Is there a gap in a qutrit chain with the moves 01 ↔ 10 and 11 ↔ 20?

Each site of an infinite chain has the states |0⟩, |1⟩, |2⟩, and H = Σhᵢ, where hᵢ acts on 2 consecutive sites as P₁ + P₂ + P₃, with orthogonal projectors on
P₁: 2|01⟩ − |10⟩
P₂: 2|11⟩ − |20⟩
P₃: |21⟩
Bound Δ, the infimum of the positive spectrum over all finite defects and domain walls between zero-energy states.

All bounds are rounded outwards (lower ones down, upper ones up). The percentage width comes from the printed bounds.

The moves conserve the count N(1) + 2N(2). Up to period 3, the repeating patterns on which no term acts are 0 and 2.

Upper bounds. H maps a finite defect in such patterns only to other shapes and positions of it, and any positive level among these is at least Δ (z is the Bloch phase per step, tried at ±1). A search of hundreds of defects for low levels gave these examples:
- …222 021 222… and …222 1121 222… form a closed class, which stays in place. On it 5H = [[6,−2], [−2,14]]. Here the lowest level is (10 − 2√5)/5 ≤ 1.106.
- …000 1 000… only hops, in steps of 1. On it 5H = 5 − 2z − 2z⁻¹. At z = 1 this is 1/5.
- …222 0 222… and …222 11 222… form a closed class, which stays in place. On it 5H = [[1,−2], [−2,9]]. Here the lowest level is (5 − 2√5)/5 ≤ 0.1056.
- …000 2 000… reaches more than 1000 shapes. Keeping 3, 10, 40, 200, 1000 of them, always adding the narrowest neighbour (widths up to 3, 10, 40, 200, 1000), and minimizing ⟨H²⟩/⟨H⟩, which ignores zero modes, gives Δ ≤ 0.106, 0.0766, 0.0766, 0.0766, 0.0766, the last at z = 1.

On 3 sites, h₁+h₂ splits the strings on which it acts into connected classes:
001 010 100: [[4,−2,0], [−2,5,−2], [0,−2,1]]/5, eigenvalues 0, 3/5, 7/5
011 020 101 110 200: [[8,−2,−2,0,0], [−2,1,0,0,0], [−2,0,5,−2,0], [0,0,−2,5,−2], [0,0,0,−2,1]]/5, characteristic polynomial x(625x⁴ − 2500x³ + 3150x² − 1300x + 89), eigenvalues 0, 0.0847, 0.650, 1.35, 1.92
012 102 (and 1 more with this spectrum): [[4,−2], [−2,1]]/5, eigenvalues 0, 1
021 (and 3 more with this spectrum): 1
111 120 201 210: [[8,−2,−2,0], [−2,1,0,0], [−2,0,5,−2], [0,0,−2,6]]/5, characteristic polynomial 125x⁴ − 500x³ + 625x² − 250x + 16, eigenvalues 0.0784, 0.612, 1.39, 1.92
211 220: [[9,−2], [−2,1]]/5, characteristic polynomial 5x² − 10x + 1, eigenvalues (5 − 2√5)/5, (5 + 2√5)/5

Lower bounds. Let εₘ be the least nonzero level of m consecutive terms with open ends. Terms more than 1 apart commute, so their products are ≥ 0, and ‖h‖ ≤ 1. Squaring the block and adding its translates, as Knabe did, then gives Δ ≥ (mεₘ − 1)/(m − 1), which no length below makes positive. More flexibly, a semidefinite program makes Σᵢⱼhᵢhⱼ/(m − |i − j|) − γΣhᵢ/m + Y⊗1 − 1⊗Y ≥ 0 on the block, where Y acts on the excited states of m − 1 terms, within each class of strings that they connect. Over all translates Y cancels and only distant products are missing, so H² ≥ γH and Δ ≥ γ.
m | largest matrix | εₘ ≥ | in the class of | unknowns in Y | γ | seconds
2 | 5 | 0.0784 | 111 | 3 | fails (≈ −0.82) | 0.02
3 | 12 | 0.0741 | 0111 | 32 | fails (≈ −0.015) | 0.04
4 | 30 | 0.0728 | 00111 | 227 | 0.0523 | 0.3
5 | 76 | 0.0725 | 000111 | 1508 | 0.0687 | 2
6 | 196 | 0.0724 | 0000111 | – | not run | 0.2

What mattered at m = 5. Each version of that inequality is limited by a worst block state (uncertified), whose products at distance 0, 1, … add up to about the best γ, in units of its energy. With Y = 0 it has 17, 34, 27, 16, 6% of its energy on successive terms, whereas Y forces equal shares.
version | % of its energy in the leading parts of h | products by distance | γ
Y = 0 | P₂: 51, P₁: 47, P₃: 2 | 1.000, −1.160, 0.002, 0.0002, ≈0 | none
no products beyond distance 1 | P₁: 65, P₂: 35 | 1.000, −1.158 | none
full | P₁: 66, P₂: 34 | 1.0000, −0.9419, 0.0095, 0.0010, 0.0002 | 0.0687

So 0.0687 ≤ Δ ≤ 0.0766, a width of 10% of the upper bound.